Can H₆⁵⁺ as a piece of the face-centred cubic lattice hold together at any size?

Nuclei 1–6, each of charge 1, are fixed at (0,0,0), (0,1,1), (1,0,1), (1,1,2), (1,2,1) and (2,2,2), in units of a/√2. An electron in ℝ³, at distances r₁, …, r₆ from them, has H = −½Δ − 1/r₁ − … − 1/r₆ in atomic units. Does its ground energy E(a), plus the nuclear repulsion, ever fall below hydrogen's −0.5? If the charges are multiplied by t, below which t* does some size fall under the scaled atom's −0.5t²?

Bounds are rounded outwards (lower ones down, upper ones up), with coefficients of −1/a² rounded up and sizes after "up to" rounded down. The gap comes from the printed bounds.

The point group C₂ makes the sites within {1,6}, {2,4} and {3,5} equivalent. The repulsion is u/a with u = 9/1 + 1/1.41 + 4/1.73 + 1/2.45, which with exact distances is between 12.4 and 12.5. So H₆⁵⁺ can be bound only where B = a(−0.5 − E) exceeds u.

Large a. For any vector field F, ‖∇ψ + Fψ‖² ≥ 0 shows that E is above the least value of W = potential + ½div F − ½F². Take F radial, of size Z(1 − r²/(0.5a)²), within 0.5a of each nucleus Z, and zero elsewhere. There the other charges Z′, at distances xa, attract by at most Φ/a + Gr/a², with Φ = Σ Z′/x and G = Σ Z′/(x(x − 0.5)). So W ≥ −Z²/2 − Φ/a − Gr/a² + (Z²r²/2 − 2Zr)/(0.5a)². Minimizing over r leaves −Z²/2 − Φ/a − (2 + 0.25G/Z)²/(0.5a²). Outside, W is harmonic, and it jumps up on leaving a sphere, so it is no lower. With exact distances and Φ and G rounded up, E is above the least of these:
site 1: Φ = 2/1 + 2/1.73 + 1/2.45 ≈ 3.57 and G = 2/(1×0.5) + 2/(1.73×1.23) + 1/(2.45×1.95) ≈ 5.15, giving −0.5 − 3.57/a − 21.7/a²;
site 2: Φ = 4/1 + 1/1.73 ≈ 4.58 and G = 4/(1×0.5) + 1/(1.73×1.23) ≈ 8.47, giving −0.5 − 4.58/a − 34/a²;
site 3: Φ = 3/1 + 1/1.41 + 1/1.73 ≈ 4.29 and G = 3/(1×0.5) + 1/(1.41×0.914) + 1/(1.73×1.23) ≈ 7.25, giving −0.5 − 4.29/a − 29.1/a².

Small a. E rises with a (Lieb–Simon) from the united atom's −18, so B ≤ u up to a = 12.4/17.5 ≥ 0.7. Birman–Schwinger floors carry that on. They keep 3 shells of Sturmians a site, and overstate the attraction by giving all later shells the next one's strength, 1/4:
E(0.7) ≥ −6.61 covers a ≤ 12.4/6.11, so up to 2.
E(2) ≥ −3.24 covers a ≤ 12.4/2.74, so up to 4.5.
From 4.5 on, the large-a formula gives B ≤ 12.2 ≤ 12.4. So no size of this H₆⁵⁺ is bound. With 1 and 2 shells the steps only get to 2.1 and 4. It takes 2 steps with 3 shells (40 ms) and 2 steps with 4 shells (50 ms).

Charges times t, at size a/t, have t² times the energy and t³ times the repulsion, so t* = sup B/u. (Below it the cluster beats one atom and bare nuclei, though it may still break up in other ways.) The floors below use 9 shells, or where starred Neumann bracketing with a sphere around each nucleus. Between rows E rises, and a²E lies above its chord, being a minimum of functions linear in a. That gives a ceiling on B throughout the stretch from the row before. The last column, from Gaussians, is uncertified.
a | E ≥ | B ≤ | B ≤, throughout | B ≈
0.5 | −8.077 | 3.79 | 4.04 | 3.79
1 | −5.160 | 4.66 | 4.66 | 4.66
1.5 | −3.835 | 5.01 | 5.01 | 5.00
2 | −3.072 | 5.15 | 5.15 | 5.14
2.5 | −2.576 | 5.19 | 5.20 | 5.17
3 | −2.227 | 5.19 | 5.20 | 5.16
4 | −1.775 | 5.10 | 5.19 | 5.04
5 | −1.506 | 5.03 | 5.11 | 4.90
6 | −1.345 | 5.07 | 5.08 | 4.77
8 | −1.196 | 5.57 | 5.57 | 4.63
10 | −1.143 | 6.43 | 6.43 | 4.60
12 | −1.090* | 7.08 | 7.08 | 4.59
15 | −0.9392* | 6.59 | 7.08 | 4.58
Beyond 15, the large-a formula gives B ≤ 6.85. At a = 2.5 a Sturmian trial function has E ≤ −2.56, so B reaches 5.15. The ceiling 7.08 comes from 12 ≤ a ≤ 15, where B is really about 4.58, so most of the slack there is in the floors. So 5.15/12.5 ≤ t* ≤ 7.08/12.4, or t* is in [0.412, 0.571], a gap of 39% of the lower end.